Energy bounds for the spin-½ XX chain with silver-mean bonds

An infinite chain has spins Sₙ of length ½ (ħ = 1). A bond of type A adds SˣₙSˣₙ₊₁ + SʸₙSʸₙ₊₁ to H, and one of type B adds 0.5 (SˣₙSˣₙ₊₁ + SʸₙSʸₙ₊₁). The letters are those of the infinite word that A → AAB, B → A generates. Bound the ground-state energy per site, e.

Bounds are rounded outwards (lower ones down, upper ones up). Gaps come from the printed bounds.

The word begins AABAABAAABAABAAABAABAABA. The letter counts transform by [[2, 1], [1, 0]], with leading eigenvalue 1 + √2, so A and B have frequencies √2/2 and (2 − √2)/2. Counting longer words in the substituted ones gives theirs likewise. Share each term equally among the windows of three spins that hold it. H is the sum of the windows' operators, so e is at least the mean of their lowest levels.

bonds | frequency | operator | lowest level
AA | −1 + √2 | 0.5 (Sˣ₁Sˣ₂ + Sʸ₁Sʸ₂) + 0.5 (Sˣ₂Sˣ₃ + Sʸ₂Sʸ₃) | −√2/4 ≈ −0.3536
AB | (2 − √2)/2 | 0.5 (Sˣ₁Sˣ₂ + Sʸ₁Sʸ₂) + 0.25 (Sˣ₂Sˣ₃ + Sʸ₂Sʸ₃) | −√5/8 ≈ −0.2795
BA | (2 − √2)/2 | 0.25 (Sˣ₁Sˣ₂ + Sʸ₁Sʸ₂) + 0.5 (Sˣ₂Sˣ₃ + Sʸ₂Sʸ₃) | −√5/8 ≈ −0.2795

So e ≥ −0.3102.

On four spins equal shares give −0.3219. Shares may depend on the word, if they still add up along the chain. These optimized and rounded ones do better:

bonds | frequency | operator | lowest level
AAA | (−4 + 3√2)/2 | 0.3 (Sˣ₁Sˣ₂ + Sʸ₁Sʸ₂) + 0.4 (Sˣ₂Sˣ₃ + Sʸ₂Sʸ₃) + 0.3 (Sˣ₃Sˣ₄ + Sʸ₃Sʸ₄) | −√13/10 ≈ −0.3606
AAB | (2 − √2)/2 | 0.3 (Sˣ₁Sˣ₂ + Sʸ₁Sʸ₂) + 0.5 (Sˣ₂Sˣ₃ + Sʸ₂Sʸ₃) + 0.1 (Sˣ₃Sˣ₄ + Sʸ₃Sʸ₄) | −√41/20 ≈ −0.3202
ABA | (2 − √2)/2 | 0.2 (Sˣ₁Sˣ₂ + Sʸ₁Sʸ₂) + 0.3 (Sˣ₂Sˣ₃ + Sʸ₂Sʸ₃) + 0.2 (Sˣ₃Sˣ₄ + Sʸ₃Sʸ₄) | −0.25
BAA | (2 − √2)/2 | 0.1 (Sˣ₁Sˣ₂ + Sʸ₁Sʸ₂) + 0.5 (Sˣ₂Sˣ₃ + Sʸ₂Sʸ₃) + 0.3 (Sˣ₃Sˣ₄ + Sʸ₃Sʸ₄) | −√41/20 ≈ −0.3202

So e ≥ −0.3046.

On five spins equal shares give −0.2984. These optimized and rounded ones do better:

bonds | frequency | operator | lowest level
AAAB | (−4 + 3√2)/2 | 0.25 (Sˣ₁Sˣ₂ + Sʸ₁Sʸ₂) + 0.5 (Sˣ₂Sˣ₃ + Sʸ₂Sʸ₃) + 0.75 (Sˣ₃Sˣ₄ + Sʸ₃Sʸ₄) + 0.25 (Sˣ₄Sˣ₅ + Sʸ₄Sʸ₅) | −(1 + √14)/8 ≈ −0.5927
AABA | (2 − √2)/2 | 0 | 0
ABAA | (2 − √2)/2 | 0 | 0
BAAA | (−4 + 3√2)/2 | 0.25 (Sˣ₁Sˣ₂ + Sʸ₁Sʸ₂) + 0.75 (Sˣ₂Sˣ₃ + Sʸ₂Sʸ₃) + 0.5 (Sˣ₃Sˣ₄ + Sʸ₃Sʸ₄) + 0.25 (Sˣ₄Sˣ₅ + Sʸ₄Sʸ₅) | −(1 + √14)/8 ≈ −0.5927
BAAB | 3 − 2√2 | 0.25 (Sˣ₁Sˣ₂ + Sʸ₁Sʸ₂) + Sˣ₂Sˣ₃ + Sʸ₂Sʸ₃ + Sˣ₃Sˣ₄ + Sʸ₃Sʸ₄ + 0.25 (Sˣ₄Sˣ₅ + Sʸ₄Sʸ₅) | −(1 + √33)/8 ≈ −0.8431

So e ≥ −0.2885.

From above, cut the chain into blocks in symmetrized ground states, so that cut bonds average to zero. For example, open blocks have ground energies −0.500 for A, −0.250 for B, −1.118 for AAA, −0.901 for AAB and −1.031 for ABA. Optimized cuts give e ≤ −0.219 for blocks of up to 2 spins, −0.256 for 4, −0.264 for 6, −0.268 for 8, −0.271 for 10, −0.272 for 12 and −0.273 for 14. With up to six, the main blocks are AAA (48.5% of the spins), AABAA (30.2%) and AA (21.3%). After 8 substitutions A and B become blocks of 1393 and 577 spins that tile the chain with the frequencies of A and B. On them, matrix-product states of bond dimension 16 have energies of at most −386.77 and −160.26, so the mean energy over the mean length gives e ≤ −0.2776.

In the optimized lower bounds below, each window may pass to the next any operator on their common spins, which can beat the shares printed above. A gap is the distance to −0.2776, as a fraction of |e| ≈ 0.2776.

spins | words | equal shares | gap | optimized | gap | time
3 | 3 | −0.3102 | 12% | −0.3102 | 12% | 0.09 s
4 | 4 | −0.3219 | 16% | −0.3044 | 9.7% | 0.2 s
5 | 5 | −0.2984 | 7.5% | −0.2884 | 3.9% | 0.4 s
6 | 6 | −0.303 | 9.1% | −0.2884 | 3.9% | 1 s
7 | 7 | −0.294 | 5.9% | −0.2838 | 2.2% | 8 s

Hence −0.2838 ≤ e ≤ −0.2776. The lower bound comes from the optimized windows of seven spins in this table, by a separate certificate that is not printed.